Anisotropic two-photon Rabi model: which of two sectors lies lower

A doublet (σz = ±1, σ₊ = σ₋† = |↑⟩⟨↓|) couples to an untruncated oscillator a. In units of a's quantum,
H = a†a + σz + 0.2(a²σ₊ + a†²σ₋) + 0.4(a†²σ₊ + a²σ₋).
E₁ is the lowest energy among the states that H connects to |0,↓⟩ (no quanta), and E₂ the same for |0,↑⟩. Enclose E₂ − E₁.

Bounds are rounded outwards (lower ones down, upper ones up), and pivots are rounded down. Gaps come from the printed numbers.

First sector. a²σ₊ annihilates |0,↓⟩, and a†²σ₊ and a†²σ₋ alternately generate |0,↓⟩, |2,↑⟩, |4,↓⟩, |6,↑⟩, |8,↓⟩, …. In this chain d(n) = ⟨n|H|n⟩ and β(n) = ⟨n−1|H|n⟩², counting sites from 0.
|4j,↓⟩: d(2j) = 4j − 1, β(2j) = 0.04(4j)(4j−1).
|4j+2,↑⟩: d(2j+1) = (4j+2) + 1 = 4j + 3, β(2j+1) = 0.16(4j+2)(4j+1).
Thus d = −1, 3, 3, 7, 7, 11, 11, 15, … and β = 0, 0.32, 0.48, 4.8, 2.24, 14.4, 5.28, 29.12, ….

Second sector. a²σ₋ annihilates |0,↑⟩, and a†²σ₋ and a†²σ₊ alternately generate |0,↑⟩, |2,↓⟩, |4,↑⟩, |6,↓⟩, |8,↑⟩, ….
|4j,↑⟩: d(2j) = 4j + 1, β(2j) = 0.16(4j)(4j−1).
|4j+2,↓⟩: d(2j+1) = (4j+2) − 1 = 4j + 1, β(2j+1) = 0.04(4j+2)(4j+1).
Thus d = 1, 1, 5, 5, 9, 9, 13, 13, … and β = 0, 0.08, 1.92, 1.2, 8.96, 3.6, 21.12, 7.28, ….

In the first sector, ψ = (50, −7, 1) has Σψ² = 2550 and Σdψ² = −2500 + 147 + 3 = −2350, and the links subtract 2(350√0.32 + 7√0.48) ≥ 405.6, so ⟨H⟩ ≤ (−2350 − 405.6)/2550 ≤ −1.08. For any weight q > 0, a link can lower the energy by at most qψ(n)² + (β/q)ψ(n−1)², by a completed square. So H ≥ diag R, with R(n) = d(n) − q(n) − β(n+1)/q(n+1) and q(0) = 0. In the second sector, q(2j) = 0.8(4j) and q(2j+1) = 0.5(4j+2) give
R(2j) = 4j + 1 − 0.8(4j) − 0.08(4j+1) = 0.48j + 0.92,
R(2j+1) = 4j + 1 − 0.5(4j+2) − 0.2(4j+3) = 1.2j − 0.6.
Beyond site 3, R(n) ≥ R(5) = 1.8 ≥ x = 0.408, so there the pivots of H − x, eliminated inwards by p(n) = d(n) − x − β(n+1)/p(n+1), are at least q(n). From q(4) = 6.4, rounding down:
p(3): 4.592 − 8.96/6.4 → 3.192
p(2): 4.592 − 1.2/3.192 → 4.216
p(1): 0.592 − 1.92/4.216 → 0.136
p(0): 0.592 − 0.08/0.136 → 0.003
All are positive, so E₂ ≥ 0.408 > −1.08 ≥ E₁.

Conversely, for E₂, ψ = (24, −50, 16, −4) has Σψ² = 3348 and Σdψ² = 576 + 2500 + 1280 + 80 = 4436, and the links subtract 2(1200√0.08 + 800√1.92 + 64√1.2) ≥ 3036, so ⟨H⟩ ≤ (4436 − 3036)/3348 ≤ 0.419. For E₁, q(2j) = 0.64(4j) and q(2j+1) = 0.64(4j+2) give
R(2j) = 4j − 1 − 0.64(4j) − 0.25(4j+1) = 0.44j − 1.25,
R(2j+1) = 4j + 3 − 0.64(4j+2) − 0.0625(4j+3) = 1.19j + 1.5325.
Beyond site 3, R(n) ≥ R(4) = −0.37 ≥ x = −1.083, and from q(4) = 5.12:
p(3): 8.083 − 2.24/5.12 → 7.645
p(2): 4.083 − 4.8/7.645 → 3.455
p(1): 4.083 − 0.48/3.455 → 3.944
p(0): 0.083 − 0.32/3.944 → 0.001
Hence 1.488 ≤ E₂ − E₁ ≤ 0.419 + 1.083 = 1.502.

With more digits, and the two gaps' sum relative to the splitting of about 1.49:
last site kept | E₁ | E₂ | both gaps/splitting | decided | time
1 | [−1.0822, −1.0784] | [0.28, 0.72] | 0.30 | yes | 7 ms
2 | [−1.0818, −1.0807] | [0.407, 0.438] | 0.022 | yes | 6 ms
3 | [−1.081174, −1.081146] | [0.4090, 0.4181] | 0.0061 | yes | 5 ms
4 | [−1.0811700, −1.0811630] | [0.41135, 0.41210] | 5.1e-4 | yes | 7 ms
6 | [−1.081166352, −1.081166298] | [0.411561, 0.411575] | 9.4e-6 | yes | 6 ms
So 1.492727 ≤ E₂ − E₁ ≤ 1.492742 from the last row, against 2 without the coupling. The last row's upper states have ⟨a†a⟩ ≈ 0.0440 and ⟨σz⟩ ≈ −0.960, against ⟨a†a⟩ ≈ 1.85 and ⟨σz⟩ ≈ −0.497 (uncertified).

With the couplings scaled by λ:
λ | E₂ − E₁
0.25 | [1.91, 1.92]
0.5 | [1.80, 1.81]
0.75 | [1.66, 1.67]
1 | [1.49, 1.50]
1.25 | [1.27, 1.28]
1.5 | [0.992, 0.993]